Weighted Anderson clusters for a spin-½ Heisenberg strip with three sites, one triangle and one pendant spin per cell

Each cell n ∈ ℤ has spins aₙ, bₙ and cₙ of length ½ (ħ = 1), and

H = Σₙ [1.5 aₙ·bₙ + 2 (aₙ·cₙ + cₙ·aₙ₊₁) + aₙ·aₙ₊₁].

Bound the ground-state energy per cell, e, by sharing each coupling among its copies in a finite cluster, equally and then optimally.

Gaps come from the printed, rounded bounds.

If the translates of K add up to H, then e is at least K's lowest level. All bounds are verified and rounded outwards. On the consecutive sites a₁, b₁, c₁, a₂ (written a₁…a₂), equal shares give

K = (3/2) a₁·b₁ + 2 (a₁·c₁ + c₁·a₂) + a₁·a₂.

For total spin 0, with a₁ + b₁ of length 0 or 1, the matrix is [[−21/8, −√3/4], [−√3/4, −5/8]]. The sectors of K begin at −(13 + 2√19)/8 ≈ −2.715 for total spin 0 (2 multiplets), −1.680 for 1 (3) and 1.625 for 2 (1). So e ≥ −2.715.

On c₁…a₃, equal shares give

K = (3/2) a₂·b₂ + 2 a₂·c₂ + c₁·a₂ + c₂·a₃ + a₂·a₃.

The sectors of K begin at −2.190 for total spin ½ (5 multiplets), −1.923 for 3/2 (4) and 1.625 for 5/2 (1). So e ≥ −2.190.

The lowest multiplet has ⟨c₁·a₂⟩ = −0.31 and ⟨c₂·a₃⟩ = −0.63. To first order, moving part of a positive coupling to a copy with a higher mean raises the level. Optimizing and rounding gives

K = 1.5 a₂·b₂ + 2 a₂·c₂ + 1.35 c₁·a₂ + 0.65 c₂·a₃ + a₂·a₃.

The sectors of K begin at −2.104 for total spin ½, −2.101 for 3/2 and 1.625 for 5/2. So e ≥ −2.104.

Matrix-product states of bond dimension χ give e ≤ −2.020 (χ = 2), −2.0434 (χ = 4) and −2.0436 (χ = 8 to 48). For 14 of the 28 clusters tried, picked by their results, the table has the lower bound with equal shares, that level's total spin, and the bound with optimized shares. A gap is the distance to −2.0436 as a fraction of |e| ≈ 2.0436.

cluster | spins | states | equal shares | total spin | gap | optimized | gap | time
a₁…a₂ | 4 | 16 | −2.715 | 0 | 33% | −2.715 | 33% | 0.01 s
c₁…a₃ | 5 | 32 | −2.190 | ½ | 7.2% | −2.104 | 3.0% | 0.01 s
b₁…a₃ | 6 | 64 | −2.190 | degenerate | 7.2% | −2.104 | 3.0% | 0.01 s
a₁…a₃ | 7 | 128 | −2.369 | ½ | 16% | −2.085 | 2.0% | 0.04 s
c₁…a₄ | 8 | 256 | −2.194 | 1 | 7.4% | −2.069 | 1.2% | 0.09 s
b₁…a₄ | 9 | 512 | −2.194 | degenerate | 7.4% | −2.069 | 1.2% | 0.1 s
a₁…a₄ | 10 | 1024 | −2.259 | 1 | 11% | −2.056 | 0.61% | 0.2 s
b₁…b₄ | 10 | 1024 | −2.200 | degenerate | 7.7% | −2.069 | 1.2% | 0.2 s
c₁…c₄ | 10 | 1024 | −2.125 | 2 | 4.0% | −2.066 | 1.1% | 0.3 s
c₁…a₅ | 11 | 2048 | −2.167 | 3/2 | 6.0% | −2.055 | 0.56% | 0.6 s
a₁…c₄ | 12 | 4096 | −2.151 | 2 | 5.3% | −2.055 | 0.56% | 2 s
a₁…a₅ | 13 | 8192 | −2.205 | 3/2 | 7.9% | −2.0500 | 0.31% | 2 s
c₁…c₅ | 13 | 8192 | −2.102 | 5/2 | 2.9% | −2.055 | 0.56% | 6 s
c₁…a₆ | 14 | 16384 | −2.146 | 2 | 5.0% | −2.0499 | 0.31% | 8 s

So −2.0499 ≤ e ≤ −2.0436. The lower bound comes from the row c₁…a₆, by a separate certificate that is not printed. Optimized, a₁…a₃ already beats the −2.102 of 13 spins with equal shares. The cluster b₁…b₄, which cuts a₁·b₁, a₁·c₁, a₁·a₂ on the left and a₄·c₄, a₄·a₅ on the right, leaves an optimized gap of 0.0254, which is 2.0 times the 0.0124 of a₁…a₄, which cuts c₀·a₁, a₀·a₁ on the left and a₄·b₄, a₄·c₄, a₄·a₅ on the right. On c₁…a₅ optimizing gains 0.112. With the rest kept equal, reweighting aₙ·bₙ alone recovers 19% of the unrounded gain; aₙ·cₙ and cₙ·aₙ₊₁ alone, 94%; aₙ·aₙ₊₁ alone, 12% (separate gains need not add up).

On c₁…a₆, the rounded shares below, listed from left to right, prove e ≥ −2.0507. This cluster's −2.0499 in the table above uses the shares before rounding. At the optimum, some state of the lowest level gives all copies of a term one mean. The means are uncertified.

term | copies' means at equal shares | new shares | common mean at the optimum | trial state
aₙ·bₙ | −0.40, −0.46, −0.47, −0.61 | 0.01, 0.42, 0.66, 0.41 | −0.451 | −0.456
aₙ·cₙ | −0.39, −0.45, −0.45, −0.22 | 0.12, 0.63, 0.81, 0.44 | −0.371 | −0.365
cₙ·aₙ₊₁ | −0.43, −0.27, −0.25, −0.25, −0.69 | 0.01, 0.45, 0.81, 0.62, 0.11 | −0.370 | −0.365
aₙ·aₙ₊₁ | 0.07, 0.08, 0.07, 0.17 | 0.19, 0.31, 0.31, 0.19 | 0.109 | 0.102

Periodic rings have the uncertified energies per cell −2.0452 for 3 cells (inside [−2.0499, −2.0436]), −2.0439 for 4 (inside) and −2.043687 for 5 (inside).

With coupling J on aₙ·aₙ₊₁, the cluster c₁…a₃ has these rounded best shares. The upper bounds use χ ≤ 16.

J | equal-share bound | shares of cₙ·aₙ₊₁ | e ≥ | e ≤
0.25 | −2.362 | 1.75, 0.25 | −2.247 | −2.137
0.5 | −2.303 | 1.7, 0.3 | −2.199 | −2.102
1.5 | −2.091 | 1.035, 0.965 | −2.079 | −2.003
2 | −2.251 | 0.75, 1.25 | −2.150 | −1.991